A one-dimensional cluster ABCD with contact forces

The real line holds one particle A of mass 1, one particle B of mass 1, one particle C of mass 1 and a fixed centre D. H = Σpᵢ²/2mᵢ + Σgᵢⱼδ(xᵢ − xⱼ) over six pairs (ħ = 1), where g(AB) = −3, g(AC) = −3, g(AD) = −1, g(BC) = −2, g(BD) = −1 and g(CD) = −4. Is ABCD stable, and where is the bottom E of its spectrum?

Decimal bounds, including those on the margin of stability, are rounded outwards (lower ones down, upper ones up). Percentages come from the printed bounds.

A pair of reduced mass μ has the cusp exp(−κ|x|), with κ = −μg: κ(AB) = 3 × 1/2 = 3/2, κ(AC) = 3 × 1/2 = 3/2, κ(AD) = 1 × 1 = 1, κ(BC) = 2 × 1/2 = 1, κ(BD) = 1 × 1 = 1 and κ(CD) = 4 × 1 = 4. So AB is bound at −½ × 3/2 × 3 = −9/4, AC is bound at −½ × 3/2 × 3 = −9/4, AD is bound at −½ × 1 × 1 = −1/2, BC is bound at −½ × 1 × 2 = −1, BD is bound at −½ × 1 × 1 = −1/2 and CD is bound at −½ × 4 × 4 = −8.

Share each particle's kinetic energy equally among its attractive pairs (three for A, three for B, three for C), which then have reduced masses μ(AB) = 3/2, μ(AC) = 3/2, μ(AD) = 3, μ(BC) = 3/2, μ(BD) = 3 and μ(CD) = 3. That gives E ≥ −Σμg²/2 = −87/2 = −43.5000.

Barta: E is at least the least Hψ/ψ of any positive ψ. The product ψ of the six cusps cancels every δ, and decays in each gap at the rate a = Σκ of the pairs spanning it. With vᵢ = −∂ᵢ ln ψ/mᵢ, the twelve orderings up to reflection have
ordering | a | v | Hψ/ψ = −Σ½mv² | probability, rounded to sum to 1
ABCD | 4, 9/2, 6 | −4, −1/2, −3/2, 0 | −37/4 | 0.1084
ABDC | 4, 9/2, 13/2 | −4, −1/2, 0, 13/2 | −117/4 | 0.1001
ACBD | 4, 15/2, 6 | −4, −7/2, 3/2, 0 | −61/4 | 0.0651
ACDB | 4, 15/2, 7/2 | −4, −7/2, 0, 7/2 | −81/4 | 0.1115
ADBC | 4, 8, 13/2 | −4, 0, 3/2, 13/2 | −121/4 | 0.0563
ADCB | 4, 8, 7/2 | −4, 0, 9/2, 7/2 | −97/4 | 0.1045
BACD | 7/2, 9/2, 6 | −7/2, −1, −3/2, 0 | −31/4 | 0.1239
BADC | 7/2, 9/2, 13/2 | −7/2, −1, 0, 13/2 | −111/4 | 0.1144
BCAD | 7/2, 8, 6 | −7/2, −9/2, 2, 0 | −73/4 | 0.0697
BDAC | 7/2, 15/2, 13/2 | −7/2, 0, 1, 13/2 | −111/4 | 0.0686
CABD | 13/2, 15/2, 6 | −13/2, −1, 3/2, 0 | −91/4 | 0.0400
CBAD | 13/2, 8, 6 | −13/2, −3/2, 2, 0 | −97/4 | 0.0375
The least value, in ADBC, proves E ≥ −121/4 = −30.2500. The probabilities go as 1/Πa, and averaging with their unrounded values gives E ≤ −114989/5596 ≤ −20.5484.

The v need not be a gradient. Squaring ∂ᵢ + mᵢvᵢ proves E ≥ −max Σ½mv² whenever the separation speeds of two neighbours, before and after their exchange, add up to at least −2g: 6 for AB, 6 for AC, 2 for AD, 4 for BC, 2 for BD and 8 for CD. The centre D keeps v = 0. The optimum rounds to this, with v reversed and negated in mirror images.
ordering | v | Σ½mv²
ABCD | −5.6, −2.04, −2.92, 0 | 22.024
ABDC | −4.16, −0.82, 0, 5.08 | 21.8922
ACBD | −5.29, −3.82, 1.06, 0 | 21.85005
ACDB | −4.57, −3.7, 0, 3.06 | 21.96925
ADBC | −3.21, 0, 1.18, 5.67 | 21.9227
ADCB | −3.29, 0, 4.3, 3.81 | 21.9151
BACD | −5.29, −2.85, −2.79, 0 | 21.94535
BADC | −3.9, −1.24, 0, 5.21 | 21.94585
BCAD | −4.54, −4.65, 1.29, 0 | 21.9491
BDAC | −2.94, 0, 0.76, 5.89 | 21.95665
CABD | −6.31, −1.78, 0.94, 0 | 21.93405
CBAD | −6.18, −2.07, 1.21, 0 | 21.9707
In ADCB, for instance, AD has 3.29 − 1.29 = 2 with DACB, DC has 4.3 + 3.7 = 8 with ACDB and CB has −0.49 + 4.49 = 4 with ADBC. Hence E ≥ −22.024.

For an upper bound, let the rate in a gap depend freely on the two groups that it separates: a = 4.2 for A–BCD, 3.7 for B–ACD, 5.9 for C–ABD, 7.5 for D–ABC, 5.3 for AB–CD, 7.8 for AC–BD and 8.1 for AD–BC.
ordering | probability | v | Σ½mv² | contacts Σga
ABCD | 0.0852 | −4.2, −1.1, −2.2, 0 | 11.85 | −12.6 − 10.6 − 30 = −53.2
ABDC | 0.1083 | −4.2, −1.1, 0, 5.9 | 26.83 | −12.6 − 5.3 − 23.6 = −41.5
ACBD | 0.0579 | −4.2, −3.6, 0.3, 0 | 15.35 | −12.6 − 15.6 − 7.5 = −35.7
ACDB | 0.1174 | −4.2, −3.6, 0, 3.7 | 22.15 | −12.6 − 31.2 − 3.7 = −47.5
ADBC | 0.0709 | −4.2, 0, 2.2, 5.9 | 28.65 | −4.2 − 8.1 − 11.8 = −24.1
ADCB | 0.1130 | −4.2, 0, 4.4, 3.7 | 25.35 | −4.2 − 32.4 − 7.4 = −44
BACD | 0.0967 | −3.7, −1.6, −2.2, 0 | 10.55 | −11.1 − 15.9 − 30 = −57
BADC | 0.1229 | −3.7, −1.6, 0, 5.9 | 25.53 | −11.1 − 5.3 − 23.6 = −40
BCAD | 0.0633 | −3.7, −4.4, 0.6, 0 | 16.71 | −7.4 − 24.3 − 7.5 = −39.2
BDAC | 0.0835 | −3.7, 0, 1.9, 5.9 | 26.06 | −3.7 − 7.8 − 17.7 = −29.2
CABD | 0.0412 | −5.9, −1.9, 0.3, 0 | 19.26 | −17.7 − 23.4 − 7.5 = −48.6
CBAD | 0.0397 | −5.9, −2.2, 0.6, 0 | 20.01 | −11.8 − 24.3 − 7.5 = −43.6
The unrounded entries give E ≤ −21.1561, and sums of 3, 8 and 24 such functions give −21.2153, −21.3538 and −21.4945 (0.64 s).

Against E ≤ −21.4945, relative gaps are 102% for shared kinetic energy, 41% for Barta and 2.1% for the unrounded v, whose bound is −21.9380 (10 ms). Uncertified, the optimum's multipliers (and the trial state) give probability 0.128 (0.127) to ACDB, 0.129 (0.124) to BADC and 0.131 (0.123) to ADCB, the trial state's three likeliest orderings, while ⟨δ⟩ is 2.32 (2.30) for AB, 2.69 (2.56) for AC, 2.75 (2.80) for AD, 2.38 (2.29) for BC, 2.57 (2.62) for BD and 4.69 (4.59) for CD.

The same bound on the fragments gives thresholds of at least −13.3497 for B + ACD, at least −11.2358 for A + BCD, −41/4 for AB + CD, at least −7.2074 for D + ABC, at least −4.2909 for C + ABD, −11/4 for AC + BD and −3/2 for AD + BC. So ABCD is stable, by at least 8.1448, or about 38% of |E|.